Free fermions in disguise: an open chain of five spins with multi-spin terms

Each site has a spin ½ with Pauli matrices X, Y, Z, and a string is a product of these. Enclose the lowest eigenvalue E₀ of
  (a) H = −2X₁ − Z₁X₂ − Z₁Z₂X₃ − Z₂Z₃X₄ − 2Z₃Z₄X₅
  (b) H = −X₁ − 2Z₁X₂ − Z₁Z₂X₃ − 2Z₂Z₃X₄ − 2Z₃Z₄X₅
  (c) H = −X₁ − 2Z₁X₂ − Z₁Z₂X₃ − Z₂Z₃X₄ − 2Z₃Z₄X₅
  (d) H = −X₁ − Z₁X₂ − Z₁Z₂X₃ − Z₂Z₃X₄ − Z₃Z₄X₅

Bounds, including intermediate ones, are rounded outwards (lower ones down, upper ones up), and the gap to the next level is rounded down. Percentages come from the rounded numbers as printed.

(a) A sum Σ aP of mutually anticommuting strings squares to Σ a², so it is at least −√(Σ a²). Splitting the terms into such groups,
  −2X₁ − Z₁X₂ ≥ −√(4 + 1) = −√5
  −Z₁Z₂X₃ − Z₂Z₃X₄ − 2Z₃Z₄X₅ ≥ −√(1 + 1 + 4) = −√6
and E₀ ≥ −√5 − √6 ≥ −4.6856.

Among earlier terms, the j-th anticommutes with just those from number k on, where k = 1, 1, 2, 3 for j = 2 to 5. As k never falls, the anticommutation graph is a unit interval graph, with no claw and no chordless cycle beyond triangles. By the theorem of Fendley and of Elman, Chapman and Flammia, the levels are then all the sums Σ ±ε, where the 1/ε² are the roots of Q(u), the sum over commuting subsets of terms of Π(−u·coefficient²). Let Qⱼ be Q for the first j terms. A subset either omits the j-th term or omits its neighbours. From Q₀ = 1,
  Q₁ = Q₀ − 4uQ₀ = 1 − 4u
  Q₂ = Q₁ − uQ₀ = 1 − 5u
  Q₃ = Q₂ − uQ₀ = 1 − 6u
  Q₄ = Q₃ − uQ₁ = 1 − 7u + 4u²
  Q₅ = Q₄ − 4uQ₂ = 1 − 11u + 24u²
So x = ε² is a root of x² − 11x + 24 = (x − 8)(x − 3):
  ε² = 8, so ε = 2√2
  ε² = 3, so ε = √3

Hence E₀ = −2√2 − √3 ≈ −4.5605, with a gap of at least 3.464 to the next distinct level. Numerically (uncertified) E₀ ≈ −4.5605, so the first bound was 2.7% too low.

(b) Grouping the terms,
  −X₁ − 2Z₁X₂ ≥ −√(1 + 4) = −√5
  −Z₁Z₂X₃ − 2Z₂Z₃X₄ − 2Z₃Z₄X₅ ≥ −√(1 + 4 + 4) = −3
and E₀ ≥ −3 − √5 ≥ −5.2361.

From Q₀ = 1,
  Q₁ = Q₀ − uQ₀ = 1 − u
  Q₂ = Q₁ − 4uQ₀ = 1 − 5u
  Q₃ = Q₂ − uQ₀ = 1 − 6u
  Q₄ = Q₃ − 4uQ₁ = 1 − 10u + 4u²
  Q₅ = Q₄ − 4uQ₂ = 1 − 14u + 24u²
So x = ε² is a root of x² − 14x + 24 = (x − 12)(x − 2):
  ε² = 12, so ε = 2√3
  ε² = 2, so ε = √2

Hence E₀ = −√2 − 2√3 ≈ −4.8783, with a gap of at least 2.828 to the next distinct level. Numerically E₀ ≈ −4.8783, so the first bound was 7.3% too low.

(c) Grouping the terms,
  −X₁ − 2Z₁X₂ ≥ −√(1 + 4) = −√5
  −Z₁Z₂X₃ − Z₂Z₃X₄ − 2Z₃Z₄X₅ ≥ −√(1 + 1 + 4) = −√6
and E₀ ≥ −√5 − √6 ≥ −4.6856.

From Q₀ = 1,
  Q₁ = Q₀ − uQ₀ = 1 − u
  Q₂ = Q₁ − 4uQ₀ = 1 − 5u
  Q₃ = Q₂ − uQ₀ = 1 − 6u
  Q₄ = Q₃ − uQ₁ = 1 − 7u + u²
  Q₅ = Q₄ − 4uQ₂ = 1 − 11u + 21u²
So x = ε² is a root of x² − 11x + 21:
  ε² = 11/2 − √37/2, so 1.567 < ε < 1.568
  ε² = 11/2 + √37/2, so 2.922 < ε < 2.923

Hence E₀ ≥ −1.568 − 2.923 = −4.491 and E₀ ≤ −4.489, with a gap of at least 3.134 to the next distinct level. Numerically E₀ ≈ −4.4906, so the first bound was 4.3% too low.

(d) Grouping the terms,
  −X₁ − Z₁X₂ ≥ −√(1 + 1) = −√2
  −Z₁Z₂X₃ − Z₂Z₃X₄ − Z₃Z₄X₅ ≥ −√(1 + 1 + 1) = −√3
and E₀ ≥ −√2 − √3 ≥ −3.1463.

From Q₀ = 1,
  Q₁ = Q₀ − uQ₀ = 1 − u
  Q₂ = Q₁ − uQ₀ = 1 − 2u
  Q₃ = Q₂ − uQ₀ = 1 − 3u
  Q₄ = Q₃ − uQ₁ = 1 − 4u + u²
  Q₅ = Q₄ − uQ₂ = 1 − 5u + 3u²
So x = ε² is a root of x² − 5x + 3:
  ε² = 5/2 − √13/2, so 0.834 < ε < 0.835
  ε² = 5/2 + √13/2, so 2.074 < ε < 2.075

Hence E₀ ≥ −0.835 − 2.075 = −2.91 and E₀ ≤ −2.908, with a gap of at least 1.668 to the next distinct level. Numerically E₀ ≈ −2.9093, so the first bound was 8.1% too low.